Envelope bounds from Coulomb and oscillator tangents

(a) A particle in three dimensions has H = −∇² + V with V = 2√r + 4 ln(r² + 2) (ħ²/2m = 1). E(n, ℓ) is the level with n radial nodes and angular momentum ℓ. Enclose E(0, 1), E(1, 0) and E(1, 2).
(b) As in (a), with V = 2√r + 4 ln(r² + 4).

Bounds are rounded outwards (lower ones down, upper ones up). Percentage gaps come from the rounded numbers as printed.

(a) Here V′ = 1/√r + 8r/(r² + 2), and
  (r²V′)′ = 8r²(r² + 6)/(r² + 2)² + 3√r/2 ≥ 0
  (V′/r)′ = −16r/(r² + 2)² − 3/(2r^(5/2)) ≤ 0
So V is convex in −1/r and concave in r². It lies above each tangent A − Z/r, with levels A − Z²/(2n + 2ℓ + 2)², and below each tangent B + ω²r², with levels B + ω(4n + 2ℓ + 3).

E(0, 1). The best Coulomb contact solves r³V′ = 8, near r = 1.29. At r = 49/36, Z = r²V′ = 7359751/1078488 and A = V + rV′ = 73367/9986 + 4 ln(4993/1296), so E ≥ 73367/9986 + 4 ln(4993/1296) − (7359751/4313952)² > 9.83. For the oscillator r³V′ = 25/2 near 1.51. At r = 25/16, ω² = V′/(2r) = 164384/142125 and B = V − rV′/2 = 4 ln(1137/256) − 2945/9096, so E ≤ 4 ln(1137/256) − 2945/9096 + 5√(164384/142125) < 11.02.

E(1, 0). The best Coulomb contact solves r³V′ = 8, near r = 1.29. At r = 49/36, Z = r²V′ = 7359751/1078488 and A = V + rV′ = 73367/9986 + 4 ln(4993/1296), so E ≥ 73367/9986 + 4 ln(4993/1296) − (7359751/4313952)² > 9.83. For the oscillator r³V′ = 49/2 near 1.93. At r = 16/9, ω² = V′/(2r) = 26379/26752 and B = V − rV′/2 = 4 ln(418/81) − 94/209, so E ≤ 4 ln(418/81) − 94/209 + 7√(26379/26752) < 13.07.

E(1, 2). The best Coulomb contact solves r³V′ = 32, near r = 2.13. At r = 9/4, Z = r²V′ = 14715/904 and A = V + rV′ = 2313/226 + 4 ln(113/16), so E ≥ 2313/226 + 4 ln(113/16) − (14715/7232)² > 13.91. For the oscillator r³V′ = 121/2 near 2.75. At r = 25/9, ω² = V′/(2r) = 102249/196750 and B = V − rV′/2 = 4 ln(787/81) − 1065/1574, so E ≤ 4 ln(787/81) − 1065/1574 + 11√(102249/196750) < 16.35.

The bounds, and their gap as a share of the state's kinetic energy, are
level | lower | upper | numerical (uncertified) | kinetic energy (uncertified) | gap
E(0, 1) | 9.83 | 11.02 | 10.691 | 2.57 | 46%
E(1, 0) | 9.83 | 13.07 | 12.319 | 2.95 | 110%
E(1, 2) | 13.91 | 16.35 | 15.535 | 3.68 | 66%

(b) Here V′ = 1/√r + 8r/(r² + 4), and
  (r²V′)′ = 8r²(r² + 12)/(r² + 4)² + 3√r/2 ≥ 0
  (V′/r)′ = −16r/(r² + 4)² − 3/(2r^(5/2)) ≤ 0
So V is convex in −1/r and concave in r².

E(0, 1). The best Coulomb contact solves r³V′ = 8, near r = 1.43. At r = 36/25, Z = r²V′ = 671544/118625 and A = V + rV′ = 30042/4745 + 4 ln(3796/625), so E ≥ 30042/4745 + 4 ln(3796/625) − (167886/118625)² > 11.54. For the oscillator r³V′ = 25/2 near 1.66. At r = 16/9, ω² = V′/(2r) = 14283/18560 and B = V − rV′/2 = 34/145 + 4 ln(580/81), so E ≤ 34/145 + 4 ln(580/81) + 5√(14283/18560) < 12.50.

E(1, 0). The best Coulomb contact solves r³V′ = 8, near r = 1.43. At r = 25/16, Z = r²V′ = 706125/105536 and A = V + rV′ = 44735/6596 + 4 ln(1649/256), so E ≥ 44735/6596 + 4 ln(1649/256) − (706125/422144)² > 11.43. For the oscillator r³V′ = 49/2 near 2.09. At r = 9/4, ω² = V′/(2r) = 2308/3915 and B = V − rV′/2 = 9/580 + 4 ln(145/16), so E ≤ 9/580 + 4 ln(145/16) + 7√(2308/3915) < 14.21.

E(1, 2). The best Coulomb contact solves r³V′ = 32, near r = 2.30. At r = 9/4, Z = r²V′ = 15579/1160 and A = V + rV′ = 2601/290 + 4 ln(145/16), so E ≥ 2601/290 + 4 ln(145/16) − (15579/9280)² > 14.96. For the oscillator r³V′ = 121/2 near 2.91. At r = 25/9, ω² = V′/(2r) = 106623/237250 and B = V − rV′/2 = 4 ln(949/81) − 255/1898, so E ≤ 4 ln(949/81) − 255/1898 + 11√(106623/237250) < 17.09.

The bounds, and their gap as a share of the state's kinetic energy, are
level | lower | upper | numerical (uncertified) | kinetic energy (uncertified) | gap
E(0, 1) | 11.54 | 12.50 | 12.252 | 2.15 | 45%
E(1, 0) | 11.43 | 14.21 | 13.652 | 2.54 | 109%
E(1, 2) | 14.96 | 17.09 | 16.454 | 3.28 | 65%